Replacing the long-range repulsion in a nine-dot piece of the triangular lattice by a short-range lower bound

The dots, with one orbital each, lie on a triangular grid:

   1
 2   3   4   5
   6       7
 8   9

The 12 nearest-neighbour bonds are 1–2–3–4–5, 8–9, 1–3, 2–6, 3–6, 4–7, 5–7, 6–8 and 6–9. The Hamiltonian is H = −t Σ hᵢⱼ + U Σ nᵢ↑nᵢ↓ + Σ Vᵢⱼnᵢnⱼ, where hᵢⱼ = Σσ (c†ᵢσ cⱼσ + h.c.) hops along a bond. Here t = 1 and U = 8, so energies are in units of t. The last sum has each pair of dots once. At r spacings apart, Vᵢⱼ is 3/r rounded to 0.01.

E₀ is the lowest energy of this finite extended Hubbard model with four electrons. How much of the repulsion can a short-range model keep, while staying below it as an operator?

Bounds are rounded outwards (lower ones down, upper ones up), and the uniform repulsion W is rounded down. Errors come from the printed numbers.

Up to one-body terms the repulsion is ½Σᵢⱼ Vᵢⱼnᵢnⱼ, with Vᵢᵢ = U. Some of its rows are:
dot 1: 8.00, 3.00, 3.00, 1.73, 1.13, 1.73, 1.13, 1.13, 1.13
dot 2: 3.00, 8.00, 3.00, 1.50, 1.00, 3.00, 1.13, 1.73, 1.50
dot 3: 3.00, 3.00, 8.00, 3.00, 1.50, 3.00, 1.73, 1.50, 1.73
dot 4: 1.73, 1.50, 3.00, 8.00, 3.00, 1.73, 3.00, 1.13, 1.50
dot 5: 1.13, 1.00, 1.50, 3.00, 8.00, 1.13, 3.00, 0.87, 1.13
dot 6: 1.73, 3.00, 3.00, 1.73, 1.13, 8.00, 1.50, 3.00, 3.00
dot 7: 1.13, 1.13, 1.73, 3.00, 3.00, 1.50, 8.00, 1.13, 1.73
dot 8: 1.13, 1.73, 1.50, 1.13, 0.87, 3.00, 1.13, 8.00, 3.00

Put xᵢ = nᵢ − ρᵢ, with ρ = (0.51, 0.47, 0.39, 0.34, 0.6, 0.34, 0.41, 0.55, 0.39) rounded from the density of H's numerical ground state, so that Σxᵢ = 0; all eigenvalues below are on such neutral vectors. If V − W is positive semidefinite on them, dropping ½x·(V − W)x can only lower the energy. This is Onsager's argument, and it leaves the repulsion W and a one-body potential. The simpler model's ground state, tried in the full H, also gives an upper bound. A uniform on-site W can be as large as V's least eigenvalue, 3.943, whose charge pattern is (0.30, −0.14, −0.61, 0.40, −0.14, 0.54, −0.07, −0.16, −0.12). With W = 3.94, the dropped term's mean in H's numerical ground state is spread over V's eigenvectors as follows.

eigenvalue v | ⟨x²⟩ along it | ½(v − 3.94)⟨x²⟩
3.943 | 0.3622 | 0.001
4.302 | 0.3589 | 0.065
4.784 | 0.4259 | 0.180
5.119 | 0.3813 | 0.225
5.323 | 0.3247 | 0.225
5.723 | 0.3098 | 0.276
9.007 | 0.1266 | 0.321
10.432 | 0.1044 | 0.339

A small semidefinite program then chooses, for each of two ranges, a W that is positive semidefinite on neutral vectors and makes that mean nearly least, and V − W ⪰ 0 is checked exactly after rounding. The table has each entry where some W isn't 0.

dot or pair | V | W on-site | W up to one bond
1 | 8.00 | 4.41 | 6.11
2 | 8.00 | 4.56 | 5.98
3 | 8.00 | 3.55 | 5.68
4 | 8.00 | 4.18 | 6.09
5 | 8.00 | 4.86 | 7.01
6 | 8.00 | 3.50 | 5.85
7 | 8.00 | 4.75 | 6.27
8 | 8.00 | 5.16 | 6.12
9 | 8.00 | 4.28 | 5.96
1–2 | 3.00 | 0 | 1.31
1–3 | 3.00 | 0 | 0.99
2–3 | 3.00 | 0 | 1.11
2–6 | 3.00 | 0 | 1.01
3–4 | 3.00 | 0 | 0.92
3–6 | 3.00 | 0 | 0.94
4–5 | 3.00 | 0 | 1.68
4–7 | 3.00 | 0 | 1.41
5–7 | 3.00 | 0 | 1.86
6–8 | 3.00 | 0 | 1.28
6–9 | 3.00 | 0 | 1.22
8–9 | 3.00 | 0 | 1.33

Each interacting model's energy is certified by Cholesky factorization in every spin sector, in about 0.1 s. The best determinant found, with Sᶻ = 1, gives 2.674, which is 0.568 above the last row's upper bound. Errors are measured from that bound, as shares of this correlation energy.

W | largest eigenvalue of V − W | dropped term's mean in H's state | Σ⟨nᵢ↑nᵢ↓⟩ in the simpler model | E₀ ≥ | E₀ ≤ | lower bound's error
none (Hartree) | 10.43 | 6.346 | 0.50 | −5.417 | 3.981 | 1324%
uniform on-site | 6.49 | 1.632 | 0.18 | 0.271 | 2.376 | 323%
on-site | 5.92 | 1.120 | 0.16 | 0.833 | 2.312 | 224%
up to one bond | 1.40 | 0.294 | 0.13 | 1.800 | 2.119 | 54%
all of V | 0.00 | 0.000 | 0.12 | 2.105 | 2.106 | –

Cutting V off in the fluctuations x, while keeping the one-body potential, isn't safe. Taking U alone or U and the bonds' Vᵢⱼ as W leaves least eigenvalues of −4.06 and −4.10 in V − W, and gives energies of about 5.103 and 2.348, both above E₀.